Lehmann's bounds on three ³A₁ levels of two electrons on charges 1/2, 1, 1/2, 1/2 and 1/2 (centred square, R = 3 bohr)

Two electrons move in the continuum around fixed point charges: X(2), X(3), X(4) and X(5) go round a square, at a distance R from X(1) at its centre, where R = 3. In atomic units Ĥ = h₁ + h₂ + 1/r₁₂, with h = −∇²/2 − (1/2)/r_X(1) − 1/r_X(2) − (1/2)/r_X(3) − (1/2)/r_X(4) − (1/2)/r_X(5). Energies omit the Coulomb energy among the centres, 3·(1/4)/3 + (1/2)/3 + 2·(1/4)/4.243 + 2·(1/2)/4.243 + (1/4)/6 + (1/2)/6 ≈ 0.895. The point group is C2v, with X(1) at (0, 0, −0.50), X(2) at (0, 0, 2.50), X(3) at (0, 3.00, −0.50) and X(4) at (0, 0, −3.50) and the others placed by symmetry. In the sector ³A₁ (totally symmetric), the levels are E₀ ≤ E₁ ≤ …, with each multiplet counted once. Enclose the lowest few together.

Energy bounds are rounded outwards (lower ones and ρ down, upper ones up), and certified gaps are rounded up. Heights above E₀ and their percentages come from the printed bounds.

The states of h below −0.21 are counted by the eigenvalues above 1 of its Birman–Schwinger kernel. Expanding that in 1425 Sturmians, with a bound on the rest, shows that eigenvalue number 29 is at most 0.989, so there are only 28: 12×a₁ + 7×b₂ + 6×b₁ + 3×a₂. Gaussian orbitals |i⟩ approximate those, and 4×a₁ + 3×b₂ + b₁ + a₂ more allow for correlation. Bounds on their residuals prove h ≥ Σ eᵢ|i⟩⟨i| − 0.21(1 − P), where P projects on all 37. These are the main ones used below, with their radius about the centre of charge, their mean inverse distance from each kind of centre (which shows where they sit) and their e:

orbital | √⟨r²⟩ | ⟨1/r_X(1)⟩ | ⟨1/r_X(2)⟩ | ⟨1/r_X(3)⟩ | ⟨1/r_X(4)⟩ | e
1a₁ | 2.56 | 0.46 | 0.84 | 0.27 | 0.21 | −1.0267
2a₁ | 2.83 | 0.54 | 0.49 | 0.31 | 0.35 | −0.8209
3a₁ | 3.94 | 0.34 | 0.27 | 0.27 | 0.56 | −0.5728
4a₁ | 4.3 | 0.39 | 0.25 | 0.34 | 0.22 | −0.5249
5a₁ | 5.2 | 0.23 | 0.29 | 0.22 | 0.17 | −0.4134
6a₁ | 5.8 | 0.24 | 0.24 | 0.18 | 0.19 | −0.3816
7a₁ | 5.5 | 0.23 | 0.25 | 0.22 | 0.26 | −0.3272

Without repulsion a configuration has its bare energy, the sum of its e. A state with an electron outside P is only known to lie above −1.0267 − 0.21 = −1.2367, a ceiling on every bound from these orbitals. Bazley's projection restores part of the repulsion: by Cauchy–Schwarz, 1/r₁₂ is at least the operator that is (Q r₁₂ Q)⁻¹ on a set Q of configurations and 0 elsewhere, so that replacement lowers every level.

Alone in Q, a configuration is lifted by 1/⟨r₁₂⟩, which is less than its true ⟨1/r₁₂⟩, while the others stay at their bare energies. The lowest few are:

sector | configuration | bare | ⟨r₁₂⟩ | bare + 1/⟨r₁₂⟩ | ⟨1/r₁₂⟩
³A₁ | 1a₁ 2a₁ | −1.0267 − 0.8209 = −1.8476 | 4.122 | −1.60 | 0.276
³A₁ | 1a₁ 3a₁ | −1.0267 − 0.5728 = −1.5995 | 5.015 | −1.40 | 0.236
³A₁ | 1a₁ 4a₁ | −1.0267 − 0.5249 = −1.5516 | 4.671 | −1.34 | 0.247
³A₁ | 1a₁ 5a₁ | −1.0267 − 0.4134 = −1.4401 | 5.044 | −1.24 | 0.230
³A₁ | 1a₁ 6a₁ | −1.0267 − 0.3816 = −1.4083 | 5.631 | −1.23 | 0.215
³A₁ | 2a₁ 3a₁ | −0.8209 − 0.5728 = −1.3937 | 4.875 | −1.19 | 0.245
³A₁ | 1a₁ 7a₁ | −1.0267 − 0.3272 = −1.3539 | 5.753 | −1.18 | 0.214

That projection supplies a ρ ≤ Eₙ. Take the lowest n Ritz functions ψ of K correlated Gaussians, with upper bounds λ and residuals r = (Ĥ − λ)ψ. If their matrix of (Ĥ − x)(Ĥ − ρ) has k negative eigenvalues, then at least k levels lie between x and ρ, so Eₙ₋ₖ > x. That is Lehmann's bound. Even with half its kinetic energy, h is certified to stay above −1.71. So with T the electrons' kinetic energy and any s > 0, Ĥ + c ≥ (T + s)/2 for c = 3.42 + s/2. Dividing the product by Ĥ + c gives a weighted bound, in which (ρ + c)μ takes the place of ‖r‖² when x is near λ, for a certified μ ≥ 2⟨r|(T + s)⁻¹|r⟩. For comparison, "one by one" estimates the gap from applying that to single functions from the top down, each taking as its ρ the better of the result for the level above and Bazley's bound on it.

³A₁ has 16·15/2 (a₁⊗a₁) + 10·9/2 (b₂⊗b₂) + 7·6/2 (b₁⊗b₁) + 4·3/2 (a₂⊗a₂) = 192 configurations. With Q made from the lowest orbitals:

orbitals | size of Q | E₀ ≥ | E₁ ≥ | E₂ ≥ | E₃ ≥
2 | 1 | −1.6050 | −1.5995 | −1.5516 | −1.4401
4 | 3 | −1.6027 | −1.5516 | −1.4401 | −1.4083
6 | 6 | −1.6007 | −1.4401 | −1.4083 | −1.3898
9 | 12 | −1.5996 | −1.4083 | −1.3896 | −1.3539
13 | 25 | −1.5980 | −1.3876 | −1.3329 | −1.3265
28 | 105 | −1.5970 | −1.3856 | −1.3312 | −1.2421
32 | 145 | −1.5959 | −1.3838 | −1.3296 | −1.2419
37 | 192 | −1.5944 | −1.3829 | −1.3284 | −1.2408

Take n = 3, ρ = −1.241, s = 1 and c = 3.92. In brackets is each Ritz value's gap to its weighted lower bound, with both rounded outwards:

K | λ₀ | λ₁ | λ₂ | seconds
6 | −1.556 (1.432) | −1.327 (1.068) | −1.269 (0.662) | 0.6
12 | −1.578 (0.559) | −1.347 (0.623) | −1.304 (0.421) | 1
24 | −1.5857 (0.0738) | −1.368 (0.265) | −1.317 (0.299) | 2.2
48 | −1.5891 (0.0191) | −1.3750 (0.0663) | −1.3223 (0.1096) | 6.1
96 | −1.5901 (0.0037) | −1.3765 (0.0148) | −1.3239 (0.0250) | 20
192 | −1.59035 (0.00060) | −1.3768 (0.0025) | −1.3242 (0.0041) | 73

At K = 192, the certified gaps compare with the estimates from the matrix's diagonal alone:

level | ‖r‖²/(ρ − λ) | unweighted gap | μ(ρ + c)/(ρ − λ) | weighted gap | one by one
E₀ | 0.0270/0.34935 ≈ 0.077 | 0.081 | 7.74×10⁻⁵·2.679/0.34935 ≈ 0.00059 | 0.00060 | 0.00095
E₁ | 0.0260/0.1358 ≈ 0.19 | 0.25 | 0.000120·2.679/0.1358 ≈ 0.0024 | 0.0025 | 0.0064
E₂ | 0.0245/0.0832 ≈ 0.29 | 0.25 | 0.000125·2.679/0.0832 ≈ 0.0040 | 0.0041 | 0.0040

level | leading configurations (uncertified) | best enclosure | height above E₀
E₀ | 1a₁ 2a₁ 94% | [−1.59095, −1.59035] | —
E₁ | 1a₁ 3a₁ 89% | [−1.3793, −1.3768] | [0.21105, 0.21415] (±0.73%)
E₂ | 1a₁ 4a₁ 88%, 1a₁ 8a₁ 5% | [−1.3283, −1.3242] | [0.26205, 0.26675] (±0.89%)